TM gap above band 1 of a rectangular photonic crystal of square rods, with plane group p2mm

Light in the plane of an infinite crystal obeys −∇²E = (2πν)² εE, for the field perpendicular to the plane, where ν is 1 over the vacuum wavelength. The cell is spanned by perpendicular vectors of lengths 1 and 0.8. With centres in fractional coordinates, ε = 12 in a square of side 0.32 (parallel to the axes) centred at (0, 1/2); and ε = 1 elsewhere. Bound max ν₁(k) and min ν₂(k) over the Brillouin zone.

Bounds, including that on |k|, are rounded outwards (lower ones down, upper ones up). So are the percentages that bound gap/midgap, which come from the printed bounds on ν.

Wave vectors are listed in the reciprocal basis, so exp(2πi G·r) is periodic for integers G = (h, j), and |G|² = h² + 1.5625j². The squares fill f = 0.32²/0.8 ≈ 0.1280 of the cell. So ε has mean 2.408 and Fourier coefficients 11 × f F S, where F is the product of sin x/x at x = π × side × each Cartesian component of G, and S is the mean of exp(−2πi G·r) over the centres. These are the first few, with each entry calculated from unrounded values:

G | G² | F | S | coefficient
(1, 0) | 1 | 0.840 | 1 | 1.183
(0, 1) | 1.5625 | 0.757 | −1 | −1.066
(1, 1) | 2.5625 | 0.636 | −1 | −0.895
(2, 0) | 4 | 0.450 | 1 | 0.634
(2, 1) | 5.5625 | 0.341 | −1 | −0.480
(0, 2) | 6.25 | 0.234 | 1 | 0.329
(1, 2) | 7.25 | 0.196 | 1 | 0.277

Write [g] for a function's matrix in the kept plane waves. Ritz's method, with [ε], gives upper bounds. By Cauchy–Schwarz, multiplication by a positive g is at least the operator that is [1/g]⁻¹ on those waves and 0 on the rest. Apply that to g = c − ε, with a constant c > 12. The omitted waves then decouple and see ε = c. So replacing [ε] by c − [1/g]⁻¹ gives lower bounds, so long as each omitted wave has |k + G|² ≥ cν².

For example, at k = (1/2, 0) keep the two waves with |k + G|² = 0.25, the next having 1.8125. The better standing wave puts 0.1280 + 0.1075 of its square in the squares, so ν₁² ≤ 0.25/(0.2355×12 + 0.7645×1), or ν₁ ≤ 0.264. For ν = 0.235, c ≈ 32.82, and the replacement's larger eigenvalue is c − 1/(0.2355×0.048031 + 0.7645×0.031427) ≈ 4.521, at most |k|²/ν² ≈ 4.527. So ν₁ ≥ 0.235 there.

Symmetry and time reversal leave 1/4 of the zone, a quadrilateral with corners Γ = (0, 0), X = (1/2, 0), Y = (0, 1/2) and S = (1/2, 1/2). There |k| ≤ 0.8004, so c = (least omitted |G| − 0.8004)²/0.64², rounded down, serves up to ν = 0.64. Where a coarse search puts the edges:

waves | next G² | c | ν₁ at S | ν₂ at X | time
15 | 6.25 | 7.05 | ≤ 0.322, no lower bound | ≤ 0.437, no lower bound | 3 ms
47 | 18.0625 | 29 | [0.3107, 0.3171] | [0.4227, 0.4312] | 9 ms
133 | 55.0625 | 106 | [0.31599, 0.31685] | [0.4296, 0.4308] | 36 ms
353 | 140.5625 | 298 | [0.31662, 0.31680] | [0.43041, 0.43066] | 0.3 s

With 353 waves, the symmetry points and corners have:

k | vacuum ν² | ν₁ | ν₂
Γ | 0, 1 (×2) | [0.000, 0.001] | [0.594, 0.595]
X | 1/4 (×2) | [0.245, 0.246] | [0.430, 0.431]
Y | 0.39 (×2) | [0.292, 0.293] | [0.489, 0.490]
S | 0.64 (×4) | [0.316, 0.317] | [0.540, 0.541]

The quadratic form is convex in k. So on a triangle, the top Ritz value in the centre's lowest state is greatest at a corner, and bounds ν₁ from above. Five triangles give ν₁ ≤ 0.3620:

corners | its ν there
Γ, Y, (1/4, 1/4) | 0.0750, 0.3620, 0.2377
Γ, X, (1/4, 1/4) | 0.0572, 0.2977, 0.2409
(1/4, 1/4), Y, S | 0.2686, 0.3102, 0.3553
(1/4, 1/4), X, (1/2, 1/4) | 0.2512, 0.2572, 0.2935
(1/4, 1/4), (1/2, 1/4), S | 0.2691, 0.2870, 0.3489

For ν₂, take the lower-bound form, replace it by its tangent in k at the centre, and add a large penalty, of rank one, on its own lowest state there. The least eigenvalue is then at most ν₂², and concave in k, so it's least at a corner. Five triangles give ν₂ ≥ 0.3817:

corners | its ν there
Γ, Y, S | 0.4236, 0.4335, 0.4646
Γ, (1/4, 0), (1/4, 1/4) | 0.5765, 0.4894, 0.5019
(1/4, 0), X, (1/4, 1/4) | 0.4865, 0.3817, 0.5036
(1/4, 1/4), X, (1/2, 1/4) | 0.5017, 0.3842, 0.4761
(1/4, 1/4), (1/2, 1/4), S | 0.4894, 0.4795, 0.5127

Now bisect the worst cell repeatedly, each half keeping its parent's bound if that is better.

triangles | max ν₁ ≤ | min ν₂ ≥ | gap/midgap ≥ | time
2 + 2 | 0.4246 | 0.3563 | not proved | 0.2 s
5 + 5 | 0.3620 | 0.3817 | 5.2% | 0.6 s
20 + 20 | 0.3191 | 0.4296 | 29.5% | 2.4 s
80 + 80 | 0.3168 | 0.4304 | 30.4% | 9.3 s

So 0.3168 < ν < 0.4304 has no TM mode. Conversely ν₁ ≥ 0.31662 at S and ν₂ ≤ 0.43066 at X, which encloses both edges and limits the ratio to 30.6%. Before rounding, the cutoff's uncertainty in those two levels makes up nearly all of the enclosures' combined width. Those two Ritz states hold 94% and 38% of their electric energy where ε = 12.

TE modes fill this gap: band 1 runs from 0 at Γ to above 0.565 at S.

With 147 waves and other sizes:

side | max ν₁ | min ν₂
0.26 | [0.353, 0.356] | [0.466, 0.468]
0.3 | [0.326, 0.329] | [0.443, 0.445]
0.34 | [0.305, 0.308] | [0.414, 0.417]
0.38 | [0.289, 0.291] | [0.384, 0.387]

Raising ε anywhere lowers every frequency, so 0.356 < ν < 0.384 stays free of TM modes even if each side errs independently by up to 0.06.